Four bosons on a ring with two barriers

Four bosons (ħ = m = 1) move in the continuum on a ring of circumference 8, with −4 ≤ x ≤ 4, in the potential v(x) = χ[−1.5, −0.5] + χ[0.5, 1.5], where χ is 1 on its interval and 0 elsewhere. They have the Rydberg-dressed repulsion w(r) = 0.5/[1 + (r/2)⁶] along the chord r = (8/π)|sin(πΔx/8)|. E is the lowest level without flux. What does a flux Φ of half a quantum do?

Bounds, including those on w and one-particle levels, are rounded outwards (lower ones down, upper ones up). Tabulated gaps come from the printed numbers.

The lowest one-particle levels are:
Φ | orbital | free wavenumber | energy to first order in v | certified at least
0 | 1 | 0 | 0 + 0.250 | 0.110
0 | 2, 3 | ±(1/4)π | 0.308 + 0.250 ± 0 | 0.469, 0.644
0 | 4, 5 | ±(1/2)π | 1.234 + 0.250 ± 0.159 | 1.316, 1.655
½ | 1, 2 | ±(1/8)π | 0.077 + 0.250 ± 0.172 | 0.120, 0.392
Dropping w gives E ≥ 4 × 0.110 = 0.440, and w ≥ w(8/π) ≥ 0.095 for each of six pairs raises that to 1.010.

A preliminary trial state gives E ≤ 2.47. Bazley's inequality w ≥ P[P(w + c)⁻¹P]⁻¹P − c holds for any projection P and shift c > 0. If P keeps the orbital products with energy under the cutoff 2.47 + 6c, all others stay at or above 2.47, and a finite matrix gives the bound. Projected singly, the pairs in the orbitals (1,1,1,1), even or odd under exchange, would trade means for harmonic means:
pair | number | ⟨w⟩ | 1/⟨1/(w + 0.2)⟩ − 0.2
(1,1) even | 6 | 0.391 | 0.345
First order is about 0.440 + 6 × 0.391 ≈ 2.786. The cutoff 3.67 keeps 44 states and gives 2.461. The best trial state's main configurations in the first eight orbitals have these uncertified weights.
orbitals | energy | in that matrix's lowest state | in the best trial state
(1,1,1,1) | 4 × 0.110 = 0.440 | 0.5924 | 0.5939
(1,1,1,3) | 3 × 0.110 + 0.644 = 0.974 | 0.3383 | 0.3376
(1,1,2,2) | 2 × 0.110 + 2 × 0.469 = 1.158 | 0.0528 | 0.0527
(1,2,2,3) | 0.110 + 2 × 0.469 + 0.644 = 1.692 | 0.0083 | 0.0079
(2,2,2,2) | 4 × 0.469 = 1.876 | 0.0024 | 0.0023
(1,3,3,3) | 0.110 + 3 × 0.644 = 2.042 | 0.0022 | 0.0021
(1,1,2,5) | 2 × 0.110 + 0.469 + 1.655 = 2.344 | 0.0011 | 0.0012
all others | – | 0.0025 | 0.0023

Rayleigh–Ritz gives upper bounds, and gaps are relative to w's effect, 2.03.
c | cutoff | states | lower | upper | gap | time
0.2 | 3.67 | 44 | 2.4614 | 2.4680 | 0.33% | 30 ms
0.7 | 6.67 | 145 | 2.46682 | 2.46731 | 0.024% | 40 ms
1.5 | 11.47 | 409 | 2.467166 | 2.467242 | 0.0037% | 90 ms
3 | 20.47 | 1245 | 2.467197 | 2.467237 | 0.0020% | 0.79 s
So 2.467197 ≤ E ≤ 2.467237. Even without w, the enclosures of the orbital energies would leave a gap of 1.5×10⁻⁵. The trial state has ⟨Σw⟩ ≈ 1.78 and largest natural occupations 3.776, 0.133, 0.089, 0.001.

The same method encloses the other state.
state | bound without w | main orbitals and weight | lower | upper | minus E
lowest level at Φ = ½ | 0.480 | (1,1,1,1), 67% | 2.672051 | 2.672079 | [0.204814, 0.204882]
The flux raises the ground state by between 0.204814 and 0.204882.

Other repulsions give:
w | ground state at Φ = 0 | at Φ = ½ | shift
0.05/[1 + (r/2)⁶] | [0.67404, 0.67407] | [0.72229, 0.72231] | [0.04822, 0.04827]
0.125/[1 + (r/2)⁶] | [1.00780, 1.00784] | [1.07614, 1.07617] | [0.06830, 0.06837]
0.25/[1 + (r/2)⁶] | [1.52869, 1.52873] | [1.64061, 1.64064] | [0.11188, 0.11195]
0.75/[1 + (r/2)⁶] | [3.33131, 3.33143] | [3.58497, 3.58511] | [0.25354, 0.25380]